Lowest energy at 8 flux quanta per cell in a rectangular lattice with plane group pg

A spinless charge in the infinite plane has H = (−i∇ − A)² + V, with

V = −0.2 C₁ − 0.2 C₂ + 0.1 C₃
C₁ = cos x
C₂ = sin x cos y
C₃ = sin 2y

The coordinates are the phases bᵢ·r of the cell's reciprocal basis, so ∇² = ∂x² + 0.75∂y², with energies in units of ħ²b₁²/2m. Reciprocal vectors G = (h, j) have integer entries, and |G|² = h² + 0.75j². Lengths are in units of 1/b₁. The field B = curl A is uniform, and B times the cell's area is 2π × 8. Bound the bottom E₀ of the spectrum.

Bounds are rounded outwards (lower ones down, upper ones up) unless marked ≈, and the factors exp(−X/2) and √(1 − exp(−X)) below are rounded up. Percentages come from the printed numbers.

The cell's area is 4π²/√0.75, so B ≈ 1.1026578, and without V the Landau levels are (2n + 1)B. Term by term V ≥ −(0.2×1 + 0.2×1 + 0.1×1) = −0.5, and subdividing the cell proves V ≥ v = −0.353. Hence E₀ ≥ B + v ≥ 0.749. By the diamagnetic inequality, E₀ is also at least its value with no field, which plane waves put above −0.027. To mix the two, let K = (−i∇ − A)² ≥ B and write H = 0.9K + (0.1K + V). The bracket is at least the bottom of −0.1∇² + V, which plane waves put above −0.151. So E₀ ≥ 0.9B − 0.151 ≥ 0.841, better than either.

Let P project on the lowest Landau level. It turns a wave exp(iG·r) into exp(−X/2) times a unitary, with X = |G|²/2B. These are the waves of V and V²:

wave | G² | sum of coefficients' sizes ≤ | X | exp(−X/2) ≤
C₁ | 1 | 1 | 0.4534 | 0.798
C₂ | 1.75 | 1 | 0.7935 | 0.673
C₃ | 3 | 1 | 1.360 | 0.507
C₄ = sin x sin y | 1.75 | 1 | 0.794 | 0.673
C₅ = cos 2y | 3 | 1 | 1.36 | 0.507
C₆ = cos 2x | 4 | 1 | 1.814 | 0.404
C₇ = cos x sin 2y | 4 | 1 | 1.814 | 0.404
C₈ = sin 2x cos y | 4.75 | 1 | 2.154 | 0.341
C₉ = cos 2x cos 2y | 7 | 1 | 3.17 | 0.205
C₁₀ = sin x sin 3y | 7.75 | 1 | 3.51 | 0.173
C₁₁ = cos 4y | 12 | 1 | 5.44 | 0.066

So ‖PVP‖ ≤ 0.2×0.798 + 0.2×0.673 + 0.1×0.507 = 0.3449. Each wave leaks out of the level with amplitude √(1 − exp(−X)), so the squared coupling to higher levels is at most (0.2×0.604 + 0.2×0.741 + 0.1×0.863)² ≤ 0.1263. It's also at most ‖PV²P‖, and
V² = 0.035 − 0.02 C₄ + 0.01 C₅ + 0.01 C₆ − 0.04 C₇ + 0.04 C₈ − 0.01 C₉ − 0.02 C₁₀ − 0.005 C₁₁
makes that at most 0.035 + 0.02×0.673 + 0.01×0.507 + 0.01×0.404 + 0.04×0.404 + 0.04×0.341 + 0.01×0.205 + 0.02×0.173 + 0.005×0.066 ≤ 0.0933. The two blocks of H are at least B − 0.3449 ≥ 0.7577 and 3B + v ≥ 2.9549. The 2×2 matrix with that diagonal and squared coupling 0.0933 gives E₀ ≥ 0.716, which is no improvement. From above, the level's Gaussian state damps each wave by exp(−X). Centred at (1/6, 11/6)π, where C₁ ≈ 0.866, C₂ ≈ 0.433 and C₃ ≈ −0.866, it gives E₀ ≤ 0.932.

The unitaries for (1, 0) and (0, 1) commute up to exp(±2πi × 1/8), so they reduce to 8×8 clock and shift matrices, times phases exp(iθ₁) and exp(iθ₂). Now let P keep N levels. At each θ, Ritz's method gives an upper bound. Any E < (2N + 1)B + v is a lower one if no eigenvalue falls below it on subtracting [PV²P − (PVP)²]/[(2N + 1)B + v − E] (Schur). The best state's energy is stationary in θ, so a grid of half-spacing δ misses it by at most ½Σ|V(G)|(|h| + |j|)²δ² ≈ 0.700δ², an allowance that the lower bounds include.

N | (2N + 1)B + v | E₀ ≥ | E₀ ≤ | width/(B − E₀) | allowance for θ | time
1 | 2.95 | 0.9046 | 0.9103 | 2.9% | 3.7×10⁻⁵ | 0.5 s
2 | 5.16 | 0.9064 | 0.9080 | 0.82% | 3.7×10⁻⁵ | 0.5 s
4 | 9.57 | 0.906643 | 0.906715 | 0.037% | 3.7×10⁻⁵ | 0.8 s
8 | 18.39 | 0.906646 | 0.906684 | 0.019% | 3.7×10⁻⁵ | 2.7 s

So 0.906646 ≤ E₀ ≤ 0.906684, and the lattice lowers the energy by between 0.195973 and 0.196012. The lowest level's upper bound alone finds 98% of the proved 0.195973. At other fields:

flux quanta | B | E₀ | B − E₀
0 | 0 | [−0.027, −0.026] | [0.026, 0.027]
4 | 0.5513 | [0.400, 0.401] | [0.150, 0.152]
8 | 1.1026578 | [0.906646, 0.906684] | [0.195973, 0.196012]
16 | 2.2053 | [1.958, 1.959] | [0.246, 0.248]